Delsarte–Yudin bounds for 43 pure states on ℂP³ with the Yukawa repulsion exp(−2r)/r

N = 43 pure states of a system with 4 levels act as classical particles. Unit vectors x and y have the distance r = √(1 − |⟨x,y⟩|²). The energy E sums exp(−2r)/r over all 903 pairs, and E₀ is its minimum.

Bounds are rounded outwards (lower ones down, upper ones up). Gaps come from the printed bounds.

Write exp(−2r)/r as f(t), with t = |⟨x,y⟩|². The zonal polynomials of ℂP³ are P₁ = (4t − 1)/3, P₂ = (15t² − 10t + 1)/6, P₃ = (56t³ − 63t² + 18t − 1)/10, P₄ = (210t⁴ − 336t³ + 168t² − 28t + 1)/15, … By the addition theorem, each structure factor S_k = 1 + (2/43) Σ_pairs P_k(t) is a sum of squares. For h = Σ c_k P_k,
E = 924.5 c₀ − 21.5 h(1) + Σ_pairs (f − h) + 21.5 Σ_(k≥1) c_k S_k,
so E₀ ≥ 924.5 c₀ − 21.5 h(1) if h ≤ f and c₁, c₂, … ≥ 0.

Where should h touch f? The uniform moments are ⟨t^j⟩ = 1/4, 1/10, 1/20, 1/35, … If S₁ to S_m vanished, a particle's 42 partners would have Σ t^j = 43⟨t^j⟩ − 1 = 39/4, 33/10, 23/20, 8/35, … up to j = m. Rule m, the Gauss or Radau quadrature for these sums, puts w partners at each root t of a polynomial. As f's derivatives are nonnegative, its Hermite interpolant there is an h ≤ f. Each has c_k ≥ 0, and proves E₀ ≥ 21.5 Σ w f. The last column is the rule's own 1 + Σ w P_(m+1)(t), which no real configuration can make negative. All entries are calculated from the unrounded t and w.
m | polynomial | t (w) | f(t) | lower bound | S_(m+1)
1 | 56t − 13 | 0.232 (42) | 0.1978 | 178.6 | −2.6
2 | t(65t − 22) | 0 (13.19), 0.338 (28.81) | 0.1353, 0.2417 | 188.077 | −0.19
3 | 135t² − 50t + 1 | 0.021 (14.99), 0.349 (27.01) | 0.1397, 0.2469 | 188.426 | 2.4
At m = 4, the rule has a root outside (0, 1). Rule 3 has S₅ = 0.46, S₆ = 0.77, S₇ = 1.3, S₈ = 0.98, S₉ = 0.89, and nothing negative up to k = 16, so by duality those degrees add nothing.

For an explicit h of degree 3, round the nodes to 0.02, 0.02, 0.35, 0.35 (doubled where h is tangent). Calculated unrounded and shown to 6 decimals, f's divided differences are
order 0: 0.139485, 0.139485, 0.247323, 0.247323
order 1: 0.212067, 0.326782, 0.497015
order 2: 0.34762, 0.515859
order 3: 0.509814
h = 0.139485 + 0.212067(t − 0.02) + 0.34762(t − 0.02)² + 0.509814(t − 0.02)²(t − 0.35)
= 0.135311 + 0.205504t + 0.148792t² + 0.509814t³
= 0.227057 + 0.392393 P₁ + 0.288933 P₂ + 0.091038 P₃.
Here f − h = (t − 0.02)²(t − 0.35)² f⁽⁴⁾(ξ)/24 ≥ 0, h(1) = 0.99942 and E₀ ≥ 188.42.

The best of 1000 numerical descents has, numerically, 4 kinds of site (27 + 9 + 6 + 1). Its pairs lie at t = 0 (×102), 0.002 (×108), 0.033 (×18), 0.102 (×108), 0.211 (×18), 0.309 (×27), 0.320 (×108), 1/3 (×9), 0.347 (×216), 0.359 (×27), 0.379 (×108), 0.394 (×36), 0.467 (×18), where f = 0.1353, 0.1356, 0.1424, 0.1585, 0.1906, 0.2283, 0.2332, 0.2392, 0.2458, 0.2520, 0.2624, 0.2710, 0.3177 (at the unrounded t). Its verified energy gives 188.426 ≤ E₀ ≤ 188.769. Random positions average 213.96, so the correlation energy (the amount that the upper bound saves) is 25.19. Relative to the correlation energy, the gap is 40% at degree 1, 2.7% at 2 and 1.4% at 3.

Of the remaining gap of 0.343, Σ (f − h) supplies 30.8% (all shares are uncertified, and from unrounded values). Here the trial's pairs are assigned to the relaxed optimum's nearest shell in t:
r | partners, relaxed | partners, trial | share of gap
0.807 | 27.0 | 26.37 | 22.5%
0.989 | 15.0 | 15.63 | 8.3%
The S_k supply 69.2%. Forbidding P_k at degree 3 adds the last column to the relative gap. A 0 means zero within the solvers' tolerance.
k | c_k | relaxed S_k | trial S_k | share of gap | loss
1 | 0.392 | 0 | 9.3×10⁻⁵ | 0.2% | 224%
2 | 0.289 | 0 | 0.017 | 31.5% | 39%
3 | 0.0910 | 0 | 0.065 | 37.5% | 1.4%

No slack term can exceed the gap, so a ground state has every r ≥ 0.41 (by interval bounds on the last f − h; the trial's least is 0.730) and S₁ ≤ 0.343/(21.5c₁) ≤ 0.041.